An interlayer exciton above a metal gate in a magnetic field

The carriers' planes are d = 2 apart, and the nearer is 2 from the gate, so v = 1/√(r² + 4) − 1/√(r² + 36). In excitonic units the relative motion in the continuum plane has H = −½∇² + V, with V = −v + 0.005r² for equal masses and zero pseudomomentum in a field B = 0.2. Enclose E, the lowest level with angular momentum m = 0.

Bounds are rounded outwards (lower ones down, upper ones up), and coefficients so as to raise the parabola. Gaps and percentages come from the printed numbers.

Near 0, v ≈ 1/3, and far out v ≈ 16/r³. Since V ≥ −1/r, the Coulomb level with no nodes, n = 1/2, gives E ≥ −1²/(2·0.5²) = −2. V is concave in r², so it lies below the parabola −0.2626 + 0.02211r² that touches at r = 2.2. Its frequency is ω = √0.04422, so E ≤ −0.2626 + ω ≤ −0.0523.

The positive function ψ = (r + 4.8)^(6.72) exp(−1.4r) has
  Hψ/ψ = V − 0.98 + 10.108/(r + 4.8) − 19.2192/(r + 4.8)².
Interval arithmetic shows that this exceeds −0.089 everywhere, so by Barta's theorem E does too.
Some values, each from the unrounded v:
r | r·v | V | parabola | Hψ/ψ
0.06 | 0.0200 | −0.333 | −0.263 | −0.0470
0.2 | 0.0662 | −0.331 | −0.262 | −0.0579
0.5 | 0.159 | −0.318 | −0.257 | −0.0748
1 | 0.283 | −0.278 | −0.240 | −0.0864
2 | 0.391 | −0.175 | −0.174 | −0.0846
3 | 0.385 | −0.0833 | −0.0636 | −0.0833
5 | 0.288 | 0.0673 | 0.290 | −0.0813
10 | 0.123 | 0.488 | 1.95 | 0.103

Temple's E ≥ ⟨H⟩ − variance/(ρ − ⟨H⟩) needs a floor ρ under all but one level of m = 0. Counting nodes in a staircase below V gives ρ = 0.198. The trial φ = (1 + 0.7r)exp(−0.7r) has Hφ = (0.49 − 0.1715r)exp(−0.7r) + Vφ, so ⟨H⟩ ≈ 0.08167 − 0.19564 + 0.03401 = −0.07996, the first term being kinetic, with variance 0.00216. Subtracting 0.00216/0.278 gives E ≥ −0.0878.

Lehmann's and Ritz's bounds from (1 + αr)exp(−αr), with a geometric sequence of α chosen afresh in each row. The moments (uncertified) are Ritz's, and the variance is that of the mixture with the highest Temple bound. Gaps are relative to the last ⟨v⟩.
functions | first α | ratio | ⟨r⟩ | ⟨v⟩ | variance | lower | upper | gap/⟨v⟩ | seconds, given the α
1 | 0.7 | – | 2.22 | 0.196 | 0.0022 | −0.0878 | −0.0799 | 0.039 | 0.02
2 | 0.88 | 1.3 | 2.09 | 0.202 | 1.5e-4 | −0.08363 | −0.08310 | 0.0026 | 0.02
3 | 0.63 | 1.3 | 2.07 | 0.203 | 9.3e-5 | −0.083421 | −0.083328 | 4.6e-4 | 0.03
5 | 0.6 | 1.2 | 2.06 | 0.203 | 1.6e-6 | −0.0833574 | −0.0833531 | 2.1e-5 | 0.04
8 | 0.7 | 1.2 | 2.06 | 0.203 | 7.5e-8 | −0.08335437 | −0.08335415 | 1.1e-6 | 0.06

So −0.08335437 ≤ E ≤ −0.08335415. Half of the variance comes from r < 1.9 with one function, and from r < 5.0 with 8. Relative to ⟨v⟩, the earlier lower bounds fall short of the best upper one by 944% (Coulomb) and 2.8% (Barta).

Varying d:
d | parabola | lower | upper
0.7 | −0.169 | −0.32588 | −0.32587
1.4 | −0.0924 | −0.15057 | −0.15056
2 | −0.0523 | −0.08336 | −0.08335
2.8 | −0.017 | −0.03245 | −0.03243
5.6 | 0.04256 | 0.04045 | 0.04046